Temple–Kato bounds from the top down for a well between two plateaus

(a) A particle on the line has H = −d²/dx² + V with V = 60 tanh⁴x + (1/2) tanh³x (ħ²/2m = 1). E₀ < E₁ < … are its levels. Starting from a crude lower bound on E₂, enclose E₁ and then E₀.
(b) As in (a), with V = 60 tanh⁴x + 2 tanh³x.

Bounds are rounded outwards (lower ones down, upper ones up), and energy variances are rounded up. Gaps and percentages come from the rounded numbers as printed.

(a) Put t = tanh x ∈ (−1, 1), so that t′ = 1 − t² and V = 60t⁴ + t³/2, which tends to 119/2 on the left and 121/2 on the right.

Let E₂ mean the edge of the continuum if there is no third level. The Rosen–Morse potential V₀ = 42t² has levels eₙ = 42 − (6 − n)² while 6 − n > 0, and a continuum from 42. Since
  V − V₀ + 38/5 = 60t⁴ + t³/2 − 42t² + 38/5 = 60(t² + t/240 − 7/20)² + (t + 1)(169/960 − t/960) + 71/960 ≥ 0
min–max gives E₂ ≥ 26 − 38/5 = 92/5.

Write η for a state's mean energy and σ² for its variance. For χ = tφ with φ = (sech x)^(9/2), (H − 12)χ = (60t⁵ + t⁴/2 − 143t³/4 + 7t/2)φ. Averaging over the normalized φ², (n + 9)⟨tⁿ⁺¹⟩ = n⟨tⁿ⁻¹⟩, so ⟨t²⟩ = 1/10, ⟨t⁴⟩ = 1/40, ⟨t⁵⟩ = 0, ⟨t⁶⟩ = 1/112, ⟨t⁷⟩ = 0, ⟨t⁸⟩ = 1/256, ⟨t⁹⟩ = 0 and ⟨t¹⁰⟩ = 1/512. Then
  ‖χ‖² = ⟨t²⟩ = 1/10
  (χ, (H − 12)χ) = ⟨60t⁶ + t⁵/2 − 143t⁴/4 + 7t²/2⟩ = 15/28 − 143/160 + 7/20 = −9/1120
  ‖(H − 12)χ‖² = ⟨3600t¹⁰ + 60t⁹ − 17159t⁸/4 − 143t⁷/4 + 27169t⁶/16 + 7t⁵/2 − 1001t⁴/4 + 49t²/4⟩ = 225/32 − 17159/1024 + 27169/1792 − 1001/160 + 49/40 = 2899/7168
so η₁ = 12 + (−9/1120)/(1/10) = 1335/112 and σ₁² = (2899/7168)/(1/10) − (9/112)² < 4.04. As (H − E₁)(H − 92/5) ≥ 0, E₁ ≥ 1335/112 − 4.04/(92/5 − 1335/112) > 11.296.

Now E₁ ≥ 11 serves in Temple's inequality for the lowest level. For ψ = φ = (sech x)^(9/2), (H − 9/2)ψ = (60t⁴ + t³/2 − 99t²/4)φ. With ⟨t³⟩ = 0 as well,
  (ψ, (H − 9/2)ψ) = ⟨60t⁴ + t³/2 − 99t²/4⟩ = 3/2 − 99/40 = −39/40
  ‖(H − 9/2)ψ‖² = ⟨3600t⁸ + 60t⁷ − 11879t⁶/4 − 99t⁵/4 + 9801t⁴/16⟩ = 225/16 − 1697/64 + 9801/640 = 1831/640
so η = 9/2 − 39/40 = 141/40 and σ² = 1831/640 − (39/40)² = 6113/3200. Thus E₀ ≥ 141/40 − (6113/3200)/(11 − 141/40) = 15641/4784 > 3.269.

Since E₀ ≤ 141/40, also (H − 141/40)(H − E₁) ≥ 0, and χ gives Kato's E₁ ≤ 1335/112 + 4.04/(1335/112 − 141/40) < 12.401.

So 3.269 ≤ E₀ ≤ 3.525, a gap of 7.4% of the zero-point energy. Numerically (uncertified) E₀ ≈ 3.4719. On the same scale the lower bound misses it by 5.8%, and the upper by 1.5%. The interval 11.296 ≤ E₁ ≤ 12.401, around the numerical 11.8033, is 13% of the numerical spacing.

(b) Put t = tanh x ∈ (−1, 1), so that t′ = 1 − t² and V = 60t⁴ + 2t³, which tends to 58 on the left and 62 on the right.

The Rosen–Morse potential V₀ = 418t²/9 has levels eₙ = 418/9 − (19/3 − n)² while 19/3 − n > 0, and a continuum from 418/9. Since
  V − V₀ + 10 = 60t⁴ + 2t³ − 418t²/9 + 10 = 60(t² + t/60 − 2/5)² + (277/180)(t + 72/277)² + 82/277 ≥ 0
min–max gives E₂ ≥ 83/3 − 10 = 53/3.

For χ = tφ with φ = (sech x)^(9/2), (H − 12)χ = (60t⁵ + 2t⁴ − 143t³/4 + 7t/2)φ. Averaging over the normalized φ², (n + 9)⟨tⁿ⁺¹⟩ = n⟨tⁿ⁻¹⟩, so ⟨t²⟩ = 1/10, ⟨t⁴⟩ = 1/40, ⟨t⁵⟩ = 0, ⟨t⁶⟩ = 1/112, ⟨t⁷⟩ = 0, ⟨t⁸⟩ = 1/256, ⟨t⁹⟩ = 0 and ⟨t¹⁰⟩ = 1/512. Then
  ‖χ‖² = ⟨t²⟩ = 1/10
  (χ, (H − 12)χ) = ⟨60t⁶ + 2t⁵ − 143t⁴/4 + 7t²/2⟩ = 15/28 − 143/160 + 7/20 = −9/1120
  ‖(H − 12)χ‖² = ⟨3600t¹⁰ + 240t⁹ − 4286t⁸ − 143t⁷ + 27169t⁶/16 + 14t⁵ − 1001t⁴/4 + 49t²/4⟩ = 225/32 − 2143/128 + 27169/1792 − 1001/160 + 49/40 = 751/1792
so η₁ = 12 + (−9/1120)/(1/10) = 1335/112 and σ₁² = (751/1792)/(1/10) − (9/112)² < 4.19. As (H − E₁)(H − 53/3) ≥ 0, E₁ ≥ 1335/112 − 4.19/(53/3 − 1335/112) > 11.190.

Now E₁ ≥ 11 serves in Temple's inequality for the lowest level. For ψ = φ = sech⁵x, (H − 5)ψ = (60t⁴ + 2t³ − 30t²)φ. Averaging over the normalized φ², (n + 10)⟨tⁿ⁺¹⟩ = n⟨tⁿ⁻¹⟩, so ⟨t²⟩ = 1/11, ⟨t³⟩ = 0, ⟨t⁴⟩ = 3/143, ⟨t⁵⟩ = 0, ⟨t⁶⟩ = 1/143, ⟨t⁷⟩ = 0 and ⟨t⁸⟩ = 7/2431. Then
  (ψ, (H − 5)ψ) = ⟨60t⁴ + 2t³ − 30t²⟩ = 180/143 − 30/11 = −210/143
  ‖(H − 5)ψ‖² = ⟨3600t⁸ + 240t⁷ − 3596t⁶ − 120t⁵ + 900t⁴⟩ = 25200/2431 − 3596/143 + 2700/143 = 9968/2431
so η = 5 − 210/143 = 505/143 and σ² = 9968/2431 − (210/143)² < 1.95. Thus E₀ ≥ 505/143 − 1.95/(11 − 505/143) > 3.270.

Since E₀ ≤ 505/143, also (H − 505/143)(H − E₁) ≥ 0, and χ gives Kato's E₁ ≤ 1335/112 + 4.19/(1335/112 − 505/143) < 12.420.

So 3.270 ≤ E₀ ≤ 3.532, a gap of 7.6% of the zero-point energy. Numerically (uncertified) E₀ ≈ 3.4691. On the same scale the lower bound misses it by 5.7%, and the upper by 1.8%. The interval 11.190 ≤ E₁ ≤ 12.420, around the numerical 11.7956, is 15% of the numerical spacing.